Raising a lower bound a few Pauli strings at a time: two C–H σ bonds of the methanethiolate ion with its C–H5 bond stretched to 2.00 Å

The methanethiolate ion (CH₃S⁻, SMILES C[S-]), with its C–H5 bond stretched from 1.10 to 2.00 Å. Bond lengths in Å: C–H3 1.10. We keep 4 electrons in 5 localized RHF/def2-SVP orbitals, and freeze the other 22. Filled in the mean field: 1 = σ(C–H3), 2 = σ(C–H5). Empty: 3 = σ*(C–H5), 4 = σ*(C–H3), 5 = outer s(H5). Outer orbitals lie beyond the valence shells.

We keep only the states in which each of the orbital pairs (1, 4) and (2, 3) holds one up and one down electron. Orbital 5 stays empty. Each electron is then a qubit, which is 0 in the first orbital of its pair and 1 in the second. Qubits 1 and 2 are the pairs' up electrons, and 3 and 4 their down electrons. Leaving out states can only raise the energy, so a lower bound for these qubits is not one for the whole active space. In Pauli strings, with rounded coefficients in millihartree and without its constant or any very small terms, H is defined as the average of this sum and its image under the exchange of qubits 1 ↔ 3 and 2 ↔ 4:
66 X1 − 841 Z1 + 102 X2 − 312 Z2 + 53 X1X2 − 29 X1Z2 − 2 Y1Y2 − 5 Z1X2 + 2 Z1Z2 + 152 X1X3 + 6 X1Z3 + 15 Z1Z3 + 75 X1X4 − 44 X1Z4 + 2 Z1Z4 + 127 X2X4 − 96 X2Z4 + 27 Z2Z4

E₀ is the lowest eigenvalue of this H. Its energy is linear in the moments, the expectation values of Pauli strings. As H is real, we can take the state to be real, so that strings with an odd number of Y's have moment zero. We also average the state over the exchange, so that a string and its image have the same moment. Minimizing ⟨H⟩ over all values of the moments that meet a chosen set of necessary conditions is a semidefinite program, and gives a lower bound (the moment or sum-of-squares hierarchy, or bootstrap).

The conditions that we impose are:
- Box bounds: every moment is within ±1.
- The square O†O has ⟨O†O⟩ ≥ 0 for every real combination O of the operators in a chosen basis, so that their moment matrix ⟨A†B⟩ is positive semidefinite. The basis can hold 1 and any string on one or two qubits, times i if it has an odd number of Y's. Products follow from X² = Y² = Z² = 1, XY = iZ, YZ = iX and ZX = iY. A moment enters the program when it first appears in H or in a condition, so a larger basis can bring new unknowns. So we test a candidate on the known part of its matrix, leaving out the operators whose products with it are new moments.

This H is small enough to diagonalize, so we do that first. To make a trial state, we take the main kets of the exact lowest state, and optimize and round their amplitudes. This trial state, which we don't normalize, gives an upper bound. Its kets give the qubits in order, with Z = 1 on 0 and Z = −1 on 1.
ψ = 500|0000⟩ − 105|0101⟩ − 44|1010⟩ + 25|0100⟩ + 25|0001⟩ − 14|0110⟩ − 14|1001⟩ + 10|1111⟩ − 5|1100⟩ + 5|1101⟩ − 5|0011⟩ + 5|0111⟩ − 2|1110⟩ − 2|1011⟩
Its energy is U ≈ −1149.824, and its correlation energy, counted from its first ket, is 43. By the gap we mean U minus the lower bound, and by a gain or loss a rise or fall of the lower bound. We also use E₀ to judge our progress and decide when to stop.

We start with these operators in the basis:
Basis: 1
The bound is then −1956.

At each step we look for single operators or small groups that would rule out the current minimizer, and shortlist them, mainly by cheap estimates that use ψ. We try each candidate by solving again, and keep the one that raises the bound most per operator. Those that we show or work through are picked afterwards: the winner, and a sample that favours large gains and violations. Choices are made before rounding, and ties or very near ties are broken arbitrarily. Gains, losses and computed bounds follow from the rounded gaps, so a very small gain or loss shows as zero. Moments, matrix entries, weights and other diagnostics are each rounded from unrounded values, so they can disagree in the last digits, or show as zero when small. Numbers are computed in floating point unless they are called proved. Proved bounds are rounded outwards, and the windows between them come from the printed numbers, as do percentages. By the minimizer we mean the optimal moments, taken near their analytic centre if they aren't unique.

In tables, O combines the new operators, and perhaps some already in the basis, so that its square has a negative average at the minimizer.

Steps 1 and 2, showing only what we keep:
step | gap | add | O | ⟨O†O⟩ | in ψ | gain
1 | 806 | X1, X2, Z4 | X1 + X2 − Z4 + 1 | −8.0 | 2.1 | 292
2 | 514 | X3 | X1 + X2 + X3 | −2.9 | 2.6 | 129

The dual solution is a certificate: it writes ⟨H⟩ as the bound plus nonnegative terms, such as weighted squares. A term's slack is its value in ψ, so the slacks add up to the gap and show where the bound, or ψ, falls short. In a tight certificate, an operator's square can therefore have a large weight only if the operator nearly annihilates ψ. A certificate's split into squares isn't unique, so squares that we quote in different places can come from different splits.

Step 3. The gap is 385. We try 51 candidates, and show 7.
Terms with most slack, taking at most one from each block: the square of X3 + 0.73 X1 + 0.4 X2 − 0.3 Z4 + … with weight 104 has 145; 127(1 + ⟨X2X4⟩) has 77.
(a) The minimizer has ⟨X1X3⟩ = −0.99 (−0.17 in ψ; coefficient 152 in ⟨H⟩, counting every term with this moment) and ⟨Z1⟩ = 1. For O = X3 + 0.7 X1 + 0.7 iY3,
⟨O†O⟩ = 1.98 + 1.4⟨X1X3⟩ − 1.4⟨Z1⟩ = 1.98 − 1.39 − 1.40 = −0.81, against 0.36 in ψ.
Adding iY3 would constrain ⟨Z1⟩, whose box-bound term has slack 15. It gains 134.
(b) The minimizer has ⟨Y1Y2⟩ = 1 (0.03 in ψ; coefficient −2 in ⟨H⟩), ⟨Z1X2⟩ = 1 (0.07 in ψ; coefficient −5 in ⟨H⟩) and ⟨X1Z2⟩ = −0.27. For O = iY3X4 + 0.8 X3 + 0.8 Z4,
⟨O†O⟩ = 2.28 − 1.6⟨Z1X2⟩ − 1.6⟨Y1Y2⟩ + 1.28⟨X1Z2⟩ = 2.28 − 1.60 − 1.60 − 0.35 = −1.27, against 2.1 in ψ.
Adding iY3X4 would constrain ⟨Z1X2⟩ and ⟨Y1Y2⟩, whose box-bound terms have slack 5 + 2 = 7. It gains 7.
Gains from other candidates: Z1 → 17; Z3 → 11; X1X3 → 1; X1Z3 → 95; iX2Y4 → 101.
We keep iY3. To see why iY3 and X3 go together, note that iY3|0000⟩ = −X3|0000⟩. So this ket of ψ is annihilated by iY3 + X3. Its square averages to 0.035 in ψ, against 1.0 for iY3 alone. The new certificate has iY3 in the square of X3 + 0.99 iY3 + 0.18 X1 + 0.09 X2 + …, with weight 423.

Step 4. The gap is 251.1. We try 51 candidates, and show 9.
Terms with most slack: 127(1 + ⟨X2X4⟩) has 77; the square of Z4 − 0.53 X2 − 0.36 X1 − 1.06 + … with weight 101 has 54; 27(1 + ⟨Z2Z4⟩) has 54.
The off-diagonal moments that lower the minimizer's energy most, relative to ψ, are ⟨X2X4⟩ = −1 (−0.39 in ψ; coefficient 127 in ⟨H⟩), ⟨X1X2⟩ = −0.99 (0.00 in ψ; coefficient 53 in ⟨H⟩) and ⟨X2⟩ = −0.16 (0.07 in ψ; coefficient 102 in ⟨H⟩).
The minimizer has ⟨Z1Z3⟩ = −1 (1.00 in ψ) and ⟨Z1⟩ = 0.99. For O = X1 − X1Z3 − iY1Z3,
⟨O†O⟩ = 3 − 4⟨Z1⟩ + 2⟨Z1Z3⟩ = 3.00 − 3.96 − 2.00 = −2.96, against 1.1 in ψ.
Adding X1Z3 and iY1Z3 would bring in the new moments ⟨Y1Y3⟩, ⟨X1X2Z3⟩ and ⟨Z1Z2X3⟩, and constrain ⟨Z1Z3⟩ and ⟨X1Z3⟩, whose box-bound terms have slack 30 + 6 = 36. They gain 61.6, and separately they gain 6.1 and 11.6.
Other candidates:
add | O | ⟨O†O⟩ | in ψ | gain
Z1 | Z1 + Z4 − 1 | −3.0 | 1.0 | 15.5
Z1, Z3, Z1Z3 | Z1 + Z3 − Z1Z3 − 1 | −8.0 | 0.12 | 49.3
Z3 | Z3 + Z4 − 1 | −3.0 | 1.0 | 10.0
iY1Z2 | X1 + X2 − iY1Z2 | −3.0 | 4.7 | 3.9
X2X4 | Z4 − X2X4 − 1.4 | −1.6 | 0.31 | 97.1
iX2Y4 | Z4 + 0.7 iX2Y4 − 0.7 | −0.80 | 0.16 | 100.8
iY2Z4 | X2 + 0.7 X1 − 0.7 iY2Z4 | −0.81 | 3.4 | 20.7
iY3Z4 | X3 + iY3 − iY3Z4 | −3.0 | 1.0 | 3.9
We keep iX2Y4. The new certificate has iX2Y4 in the square of Z4 + 0.4 iX2Y4 − 0.3 X2 − 0.99 + …, with weight 158, and its cross terms with iX2Y4 supply all of the coefficient 127 of ⟨X2X4⟩ in ⟨H⟩.

Step 5. The gap is 150.3. We try 51 candidates, and show 12.
Terms with most slack: 27(1 + ⟨Z2Z4⟩) has 54; the square of Z4 − 0.75 X2 − 0.58 X1 − 1.11 + … with weight 51 has 43; 15(1 + ⟨Z1Z3⟩) has 30.
(a) The minimizer has ⟨Z1Z2⟩ = −1 (0.89 in ψ), ⟨Z1⟩ = 0.99 and ⟨Z2⟩ = 0.90. For O = Z3 + Z4 − 1,
⟨O†O⟩ = 3 + 2⟨Z1Z2⟩ − 2⟨Z1⟩ − 2⟨Z2⟩ = 3.00 − 2.00 − 1.98 − 1.80 = −2.78, against 1.0 in ψ.
Adding Z3 would bring in the new moment ⟨Z1X4⟩, and constrain ⟨X1Z3⟩ and ⟨Z1Z2⟩, whose box-bound terms have slack 6 + 4 = 10. It gains 9.9.
(b) The minimizer has ⟨Z2Z4⟩ = −1 (0.99 in ψ). For O = Z4 − Z2Z4 − 1,
⟨O†O⟩ = 3 − 4⟨Z2⟩ + 2⟨Z2Z4⟩ = 3.00 − 3.60 − 2.00 = −2.60, against 1.3 in ψ.
Adding Z2Z4 would bring in the new moment ⟨X1Z2Z4⟩, and constrain ⟨Z2Z4⟩, whose box-bound term has slack 54. It gains 55.1.
Gains from other candidates: iY1 → 24.9; Z1 → 16.1; Z2 → 49.8; Z2 and Z2Z4 → 58.2; iZ1Y2 → 3.9; iY1Z4 → 1.9; X2X4 and Y2Y4 → 54.0; iX3Y4 → 24.5; Z3X4 → 25.0; iZ3Y4 → 4.9.
We keep Z2Z4. Note that Z2Z4|0000⟩ = Z4|0000⟩. So this ket of ψ is annihilated by Z2Z4 − Z4. Its square averages to 0.18 in ψ, against 1.0 for Z2Z4 alone. The new certificate has Z2Z4 in the square of Z4 − 0.54 Z2Z4 + 0.39 iX2Y4 − 0.39 + …, with weight 65.

Step 6. The gap is 95.2. We try 51 candidates, and show 12.
Terms with most slack: the square of Z4 − 0.82 X2 − 0.61 X1 − 1.23 + … with weight 45 has 43; 15(1 + ⟨Z1Z3⟩) has 30.
(a) The minimizer has ⟨Z1Z3⟩ = −1 (1.00 in ψ) and ⟨Z1⟩ = 0.99. For O = X3 + iY3 − Z1X3,
⟨O†O⟩ = 3 − 4⟨Z1⟩ + 2⟨Z1Z3⟩ = 3.00 − 3.96 − 2.00 = −2.96, against 1.1 in ψ.
Adding Z1X3 would bring in the new moments ⟨X1Z2Z3⟩, ⟨Z1X2X3⟩ and ⟨X1Z2Z3Z4⟩, and constrain ⟨Z1Z3⟩ and ⟨X1Z3⟩, whose box-bound terms have slack 30 + 6 = 36. It gains 35.9.
(b) The minimizer has ⟨Z1Z4⟩ = −1 (0.90 in ψ) and ⟨Z2⟩ = 0.88. For O = Z1 + Z4 − 1,
⟨O†O⟩ = 3 + 2⟨Z1Z4⟩ − 2⟨Z1⟩ − 2⟨Z2⟩ = 3.00 − 2.00 − 1.98 − 1.76 = −2.74, against 1.0 in ψ.
Adding Z1 would bring in the new moment ⟨Z1Z2Z4⟩, and constrain ⟨X1Z3⟩, ⟨Z1X2⟩ and ⟨Z1Z4⟩, whose box-bound terms have slack 6 + 5 + 4 = 15. It gains 15.6.
Gains from other candidates: Z1 and Z3 → 49.1; Z2 → 3.1; Z3 → 9.7; X4 → 30.6; X1Z3 and iY1Z3 → 53.4; Z1X3 and iZ1Y3 → 36.5; iZ1Y3 → 29.8; Z1Z3 → 5.9; iY1Z4 → 2.0; X2Z4 → 5.4.
We keep Z1X3. Note that Z1X3|0000⟩ = X3|0000⟩. So this ket of ψ is annihilated by Z1X3 − X3. Its square averages to 0.035 in ψ, against 1.0 for Z1X3 alone. The new certificate has Z1X3 in the square of X3 − 0.88 Z1X3 + 0.12 iY3 − 0.05 + …, with weight 73, and its cross terms with Z1X3 supply all of the coefficient 6 of ⟨X1Z3⟩ in ⟨H⟩.

If a square averages to −v at the minimizer, forcing it up to zero should raise the bound by about kv²/2, where k is its stiffness. A new operator often gains more than that, since it allows other squares too. One extra solve gives the stiffness of every square: 1/k = gᵀ(∇²Φ)⁻¹g, where g is the gradient of that average with respect to the independent moments, and Φ = −μ Σ log det is the interior-point solver's barrier, summed over the blocks and scalar inequalities, at the central path's point with μ = gap/200. These estimates can be a poor guide, so we leave them out at steps where box bounds account for much of the gap, and out of a step's table, or its set of worked examples, if that has an estimate far above the gap.

Step 7. The gap is 59.3. We try 51 candidates, and show 9.
Terms with most slack: the square of Z4 − 0.82 X2 − 0.62 X1 − 1.23 + … with weight 45 has 42.
Off the diagonal, the energy is lowered most by ⟨X1X2⟩ = −0.89 (0.00 in ψ; coefficient 53 in ⟨H⟩), ⟨X2⟩ = −0.24 (0.07 in ψ; coefficient 102 in ⟨H⟩) and ⟨Z1X2⟩ = 1 (0.07 in ψ; coefficient −5 in ⟨H⟩).
add | lowest eigenvector of the enlarged matrix | eigenvalue −v | eigenvector's square in ψ | k | kv²/2 | gain
Z1 | 0.6 Z1 + 0.5 Z4 − 0.4 X2 − 0.5 + … | −1.2 | 0.42 | 43 | 31 | 9.7
X4 | 0.6 X3 + 0.5 X4 + 0.4 iY3 + 0.3 X2 + … | −0.41 | 0.25 | 1000 | 84 | 30.2
iY1X2 | 0.7 X1 + 0.5 iY1X2 + 0.5 X2 + 0.05 + … | −0.35 | 0.94 | 120 | 7.4 | 2.8
Z1X2 | 0.6 Z1X2 − 0.5 X2 + 0.3 Z2Z4 − 0.5 + … | −0.78 | 0.15 | 210 | 64 | 23.5
iZ1Y2 | 0.6 iZ1Y2 − 0.6 X2 − 0.6 X1 − 0.06 + … | −0.94 | 1.6 | 17 | 7.5 | 3.8
iY1Z3 | 0.7 X1 + 0.5 iY1Z3 + 0.5 X2 − 0.1 Z2Z4 + … | −0.35 | 0.28 | 440 | 27 | 17.3
Z1Z4 | 0.6 Z1Z4 − 0.6 Z4 + 0.4 Z2Z4 + 0.4 + … | −1.2 | 0.59 | 37 | 27 | 7.9
iY3Z4 | 0.6 X3 − 0.6 iY3Z4 + 0.6 iY3 + 0.03 X1 + … | −0.92 | 0.35 | 34 | 14 | 3.7
Z3X4 | 0.6 Z3X4 + 0.5 iY3 + 0.2 X3 − 0.5 + … | −0.71 | 0.34 | 140 | 35 | 21.6
We keep X4.

Step 8. The gap is 29.11. We try 51 candidates, and show 12.
(a) The minimizer has ⟨Y1Y2⟩ = 1 (0.03 in ψ; coefficient −2 in ⟨H⟩) and ⟨Z1Z3⟩ = 0.99. For O = iY3 − 0.7 iY4 + 0.7 Z1X3,
⟨O†O⟩ = 1.98 − 1.4⟨Y1Y2⟩ − 1.4⟨Z1Z3⟩ = 1.98 − 1.40 − 1.39 = −0.81, against 0.54 in ψ.
Adding iY4 would constrain ⟨Y1Y2⟩, whose box-bound term has slack 1.9. It gains 12.50.
(b) The minimizer has ⟨Z1Z2⟩ = −1 (0.89 in ψ), ⟨Z1X2⟩ = 1 (0.07 in ψ; coefficient −5 in ⟨H⟩), ⟨X1X2⟩ = 0.01 and ⟨X1Z2⟩ = −0.04. For O = iZ3Y4 − 0.6 X3 − 0.6 X4 − 0.6 Z4,
⟨O†O⟩ = 2.08 − 1.2⟨Y1Y2⟩ + 1.2⟨Z1Z2⟩ − 1.2⟨Z1X2⟩ + 0.72⟨X1X2⟩ + 0.72⟨X1Z2⟩ = 2.08 − 1.20 − 1.20 − 1.20 + 0.01 − 0.03 = −1.54, against 3.0 in ψ.
Adding iZ3Y4 would bring in the new moments ⟨Z1X4⟩, ⟨Y1Y2Z3⟩ and ⟨Z1X2Z4⟩, and constrain ⟨Z1X2⟩, ⟨Z1Z2⟩ and ⟨Y1Y2⟩, whose box-bound terms have slack 4.6 + 3.8 + 1.9 = 10.3. It gains 5.92.
Gains from other candidates: Z1 → 8.61; iY2 → 11.76; iY4 and Z3X4 → 21.12; Z2X3 → 7.58; iZ2Y3 → 3.73; X2Z4 → 11.01; iY2Z4 → 11.47; Z2X4 → 10.46; X3Z4 → 7.63; iY3X4 → 7.10.
We keep iY4. Note that iY4|0000⟩ = −X4|0000⟩. So this ket of ψ is annihilated by iY4 + X4. Its square averages to 0.18 in ψ, against 1.0 for iY4 alone. The new certificate has iY4 in the square of Z2Z4 − 0.81 Z4 − 0.7 X4 − 0.68 iY4 + …, with weight 47, and its cross terms with iY4 supply −63 of the coefficient −96 of ⟨X2Z4⟩ in ⟨H⟩.

Step 9. The gap is 16.61. We try 50 candidates, and show 10.
(a) The minimizer has ⟨Z1Z2⟩ = −1 (0.89 in ψ), ⟨Z1⟩ = 0.98 and ⟨Z2⟩ = 0.90. For O = X4 + iY4 − Z3X4,
⟨O†O⟩ = 3 − 2⟨Z2⟩ − 2⟨Z1⟩ + 2⟨Z1Z2⟩ = 3.00 − 1.80 − 1.96 − 2.00 = −2.76, against 1.0 in ψ.
Adding Z3X4 would bring in the new moments ⟨Z1X2X4⟩ and ⟨Z1Z2X4⟩, and constrain ⟨Z1X2⟩ and ⟨Z1Z2⟩, whose box-bound terms have slack 4.6 + 3.8 = 8.4. It gains 8.62.
(b) For O = Z4 − Z3Z4 − 1,
⟨O†O⟩ = 3 − 2⟨Z1⟩ − 2⟨Z2⟩ + 2⟨Z1Z2⟩ = 3.00 − 1.96 − 1.80 − 2.00 = −2.76, against 1.0 in ψ.
Adding Z3Z4 would bring in the new moments ⟨Z1Z2X3⟩, ⟨Z1X2X4⟩ and ⟨Z1Z2X4⟩, and constrain ⟨Z1X2⟩, ⟨Z1Z4⟩ and ⟨Z1Z2⟩, whose box-bound terms have slack 4.6 + 3.8 + 3.8 = 12.2. It gains 11.98.
Gains from other candidates: iY2 and Z1X2 → 9.79; iY1X2 → 0.39; iZ1Y2 → 0.33; X2X3 → 3.87; Z2X3 → 8.64; iZ2Y3 → 3.77; Z2Z3 → 1.44; X3Z4 → 8.59.
We keep Z3Z4. Note that Z3Z4|0000⟩ = Z4|0000⟩. So this ket of ψ is annihilated by Z3Z4 − Z4. Its square averages to 0.035 in ψ, against 1.0 for Z3Z4 alone. The new certificate has Z3Z4 in the square of Z4 − 0.84 Z3Z4 + 0.31 Z1X3 + 0.26 iY4 + …, with weight 12, and its cross terms with Z3Z4 supply all of the coefficient −5 of ⟨Z1X2⟩ in ⟨H⟩.

Step 10. The gap is 4.63. We try 50 candidates, and show 9.
Terms with most slack: the square of Z4 − 0.63 Z2Z4 + 0.4 iX2Y4 − 0.3 + … with weight 143 has 3.5.
(a) The minimizer has ⟨Z1Z2X3⟩ = 0.22 (0.01 in ψ; coefficient 0 in ⟨H⟩), ⟨Z1Z3⟩ = 0.99, ⟨Z2Z4⟩ = 0.98 and ⟨X1Z2Z3⟩ = −0.06. For O = Z2 − Z1X3 − 0.9 iY3 − 0.9 Z4,
⟨O†O⟩ = 3.62 − 2⟨Z1Z2X3⟩ − 1.8⟨Z2Z4⟩ − 1.8⟨Z1Z3⟩ + 1.8⟨X1Z2Z3⟩ = 3.62 − 0.44 − 1.76 − 1.78 − 0.11 = −0.47, against 0.043 in ψ.
Adding Z2 would bring in the new moments ⟨Y2Y4⟩ and ⟨Z1Z2Z4⟩, and give the enlarged matrix the lowest eigenvalue −0.16, whose eigenvector's square has stiffness 230, which suggests a gain of 2.9. It gains 3.94.
(b) The minimizer has ⟨Z1Z2X3⟩ = 0.220 (0.01 in ψ; coefficient 0 in ⟨H⟩), ⟨X1Z2Z3⟩ = −0.063 (0.00 in ψ; coefficient 0 in ⟨H⟩) and ⟨Z2Z4⟩ = 0.976. For O = Z2Z3 − Z3Z4 + 0.3 X1,
⟨O†O⟩ = 2.09 − 2⟨Z2Z4⟩ + 0.6⟨X1Z2Z3⟩ − 0.6⟨Z1Z2X3⟩ = 2.090 − 1.952 − 0.038 − 0.132 = −0.032, against 0.11 in ψ.
Adding Z2Z3 would bring in the new moments ⟨Z1X2Z4⟩, ⟨Z1Y2Y4⟩ and ⟨Z1Z2Z4⟩, and give eigenvalue −0.11 and stiffness 410, so we expect 2.5. It gains 3.29.
Gains from other candidates: iY1 → 4.00; iY1, X1Z2 and iY1Z2 → 4.11; X1Z2 → 1.49; iY1Z2 → 2.13; X1Z4 → 1.74; X2Z3 → 0.38; iZ2Y3 → 0.09.
We keep iY1.

Step 11. The gap is 0.631. We try 50 candidates, and show 7.
Terms with most slack: the square of X4 + 0.96 Z4 + 0.93 iY4 − 0.83 X3 + … with weight 57 has 0.31.
add | eigenvector | −v | in ψ | k | kv²/2 | gain
Z3 | 0.7 Z3Z4 − 0.6 Z3 − 0.3 Z4 + 0.3 + … | −0.079 | 0.010 | 57 | 0.18 | 0.149
X1Z2, iY1Z2 | 0.5 X1Z2 + 0.5 iY1Z2 − 0.5 X1 − 0.5 iY1 + … | −0.065 | 0.0018 | 89 | 0.19 | 0.109
Z1X2 | 0.5 Z1X2 + 0.5 X4 + 0.4 iY4 − 0.3 X2 + … | −0.10 | 0.013 | 26 | 0.13 | 0.104
Y1Y3 | 0.5 Z3Z4 + 0.5 X3 + 0.07 Y1Y3 − 0.5 + … | −0.0020 | 0.012 | 2000 | 0.004 | 0.012
iY1Z4 | 0.7 iY1 + 0.6 X1 − 0.2 iY1Z4 + 0.2 X4 + … | −0.011 | 0.0062 | 1100 | 0.067 | 0.292
X2Z3 | 0.5 X2Z3 + 0.5 X4 + 0.4 iY4 − 0.3 X2 + … | −0.10 | 0.015 | 18 | 0.090 | 0.139
iZ2Y4 | 0.6 Z1X3 − 0.5 X3 + 0.4 X4 + 0.4 iZ2Y4 + … | −0.0068 | 0.0022 | 660 | 0.015 | 0.032
We keep iY1Z4.

Step 12. The gap is 0.339. We try 51 candidates, and show 9.
Terms with most slack: the square of X3 + 0.87 iY3 − 0.41 Z4 − 0.31 X4 + … with weight 145 has 0.17.
Off the diagonal, the energy is lowered most by ⟨X2X4⟩ = −0.3964 (−0.3940 in ψ; coefficient 127 in ⟨H⟩), ⟨X1⟩ = −0.011 (−0.007 in ψ; coefficient 66 in ⟨H⟩), ⟨X1X2⟩ = −0.008 (−0.003 in ψ; coefficient 53 in ⟨H⟩) and ⟨X1X3⟩ = −0.1753 (−0.1736 in ψ; coefficient 152 in ⟨H⟩).
add | eigenvector | −v | in ψ | k | kv²/2 | gain
Z1 | 0.6 X3 − 0.6 Z1X3 + 0.4 Z1 − 0.3 + … | −0.0083 | 0.0061 | 2000 | 0.069 | 0.044
Z1X2 | 0.5 Z1X2 − 0.4 X3 + 0.4 X4 + 0.4 Z1X3 + … | −0.017 | 0.0090 | 45 | 0.007 | 0.022
iX1Y3 | 0.6 Z1X3 − 0.5 Z3Z4 + 0.5 Z4 − 0.07 iX1Y3 + … | −0.0015 | 0.0048 | 4200 | 0.005 | 0.008
X1Z3 | 0.6 X1Z3 − 0.4 X4 − 0.3 Z4 − 0.3 iY4 + … | −0.013 | 0.0018 | 170 | 0.014 | 0.105
iY1X3, Y1Y3 | 0.5 iY1X3 − 0.5 Y1Y3 − 0.4 Z1X3 − 0.4 X1 + … | −0.0094 | 0.0026 | 2800 | 0.12 | 0.091
iY1Z3 | 0.6 Z1X3 + 0.5 iY1Z3 − 0.4 X3 + 0.3 X1 + … | −0.0013 | 0.0022 | 21000 | 0.018 | 0.061
Z1Z3 | 0.6 Z1Z3 + 0.3 iY1 + 0.3 X3 − 0.4 + … | −0.011 | 0.0036 | 1000 | 0.061 | 0.057
Z1X4 | 0.6 Z1X3 − 0.5 X3 − 0.4 Z1X4 − 0.4 iY4 + … | −0.010 | 0.0042 | 180 | 0.009 | 0.032
X2Z3 | 0.5 X2Z3 − 0.4 Z3Z4 + 0.4 X4 + 0.4 Z4 + … | −0.025 | 0.012 | 74 | 0.023 | 0.062
We keep X1Z3.

With 14 operators added, the bound is −1150.058 and the gap is 0.234. We stop here to keep the program small.

Putting every allowed operator into the basis would leave a gap of 0.037.

To see which of the first 11 choices still matter, we take each out of the final basis in turn:
operators | gain when added | loss if removed now
X1, X2, Z4 | 292 | 254.8
X3 | 129 | 1.124
iY3 | 134 | 3.17
iX2Y4 | 100.8 | 20.79
Z2Z4 | 55.1 | 65.1
Z1X3 | 35.9 | 0.097
X4 | 30.2 | 12.16
iY4 | 12.50 | 18.85
Z3Z4 | 11.98 | 8.57
iY1 | 4.00 | 1.698
iY1Z4 | 0.292 | 0.272

A cheaper search takes the candidate with the highest score per operator at each step, without trying the others. Let −v be the lowest eigenvalue that the candidate's block would have at the minimizer, and s the average in ψ of that eigenvector's square. From the same start, each score picks up to 13 operators, and stops sooner if it finds no candidate that fits. These are its picks, and the gap after each:
By the violation v: X1, X2 and X3 → 617; Z4 → 385; Z1 → 368; Z3 → 334; Z2 → 281.6; iY1Z2 → 215.4; X4 → 153.7; X2X4 → 123.8; iY2 → 91.5; iX1Y3 → 16.42; iY1X3 → 9.52.
By the relative violation v/(v + s): Z2 and iY2X4 → 704; Z2X4 → 536; X4 → 509; Z1 → 505; Z1Z3 → 475; Z1Z2 → 472; Z1X4 → 468; Z2Z4 → 411; iY1X3 → 272.8; Z3X4 → 272.8; X1X4 → 117.0; Y1Y4 → 64.6.
By their product v²/(v + s): X1, Z2 and X4 → 544; X3 → 385; Z3 → 368; Z1 and Z1Z3 → 334; Z4 → 280.9; iX3Y4 and iY3X4 → 263.3; iX2Y4 → 186.1; iX1Y3 → 67.6; Z2X4 → 36.3.
The search above left 0.339 after 13 operators.

For a proof in whole numbers, we take the conditions that we chose, and leave out operators or split blocks wherever that loses little. We then search for whole numbers near their sum-of-squares certificate for 10⟨H⟩, by lattice reduction and simulated annealing. Each Gram matrix W below is given by its lower triangle. It is positive semidefinite, since in Gaussian elimination every pivot is positive, and so Σ W_AB ⟨A†B⟩ ≥ 0.

iY1: 2218
X1: 2181 2177
X3: 214 175 2008
iY3: 48 25 1848 1758
X4: 250 207 142 62 1085
iY4: 106 71 51 −10 952 844
Z4: −215 −246 −262 −228 620 565 591
Z2Z4: −24 0 0 4 −411 −362 −323 203
X2: 139 123 168 127 386 333 184 −136 146
1: 171 184 146 119 −251 −233 −270 135 −70 134
iX2Y4: 0 −18 −2 0 302 266 249 −150 99 −110 115
X1Z3: 36 0 402 359 15 −1 −53 0 28 29 −1 109
Z1X3: 226 241 −154 −111 −28 −34 0 0 −15 1 2 −48 87
Z3Z4: 58 53 121 117 −19 −25 −22 1 0 10 0 26 3 15
iY1Z4: −15 −9 −3 0 −106 −93 −74 46 −36 32 −35 0 0 1 12
Pivots: 2218, 32, 1949, 44, 970, 0.44, 28, 5.7, 0.10, 2.3, 0.16, 0.28, 0.02, 0.02, 0.05

Subtract the averages of all these from 10⟨H⟩. For example, these coefficients of 10⟨H⟩ split as follows:
⟨X2⟩: 1020 = 1020 (Gram matrices)
⟨X1X3⟩: 1520 = 1520 (Gram matrices)
⟨X1X4⟩: 750 = 750 (Gram matrices)
⟨X2X4⟩: 1270 = 1270 (Gram matrices)
⟨X2Z4⟩: −960 = −960 (Gram matrices)
Every moment cancels, and the remainder is −11502.
So E₀ ≥ −11502/10. The computed bound was −1150.058, so this shorter proof gives up 0.142.

With the trial state, we have proved −1150.200 ≤ E₀ ≤ −1149.824, a window of 0.376, or 0.87% of ψ's correlation energy. Our earlier diagonalization gave E₀ ≈ −1149.861, so the lower bound is off by 0.339 and the upper by 0.037.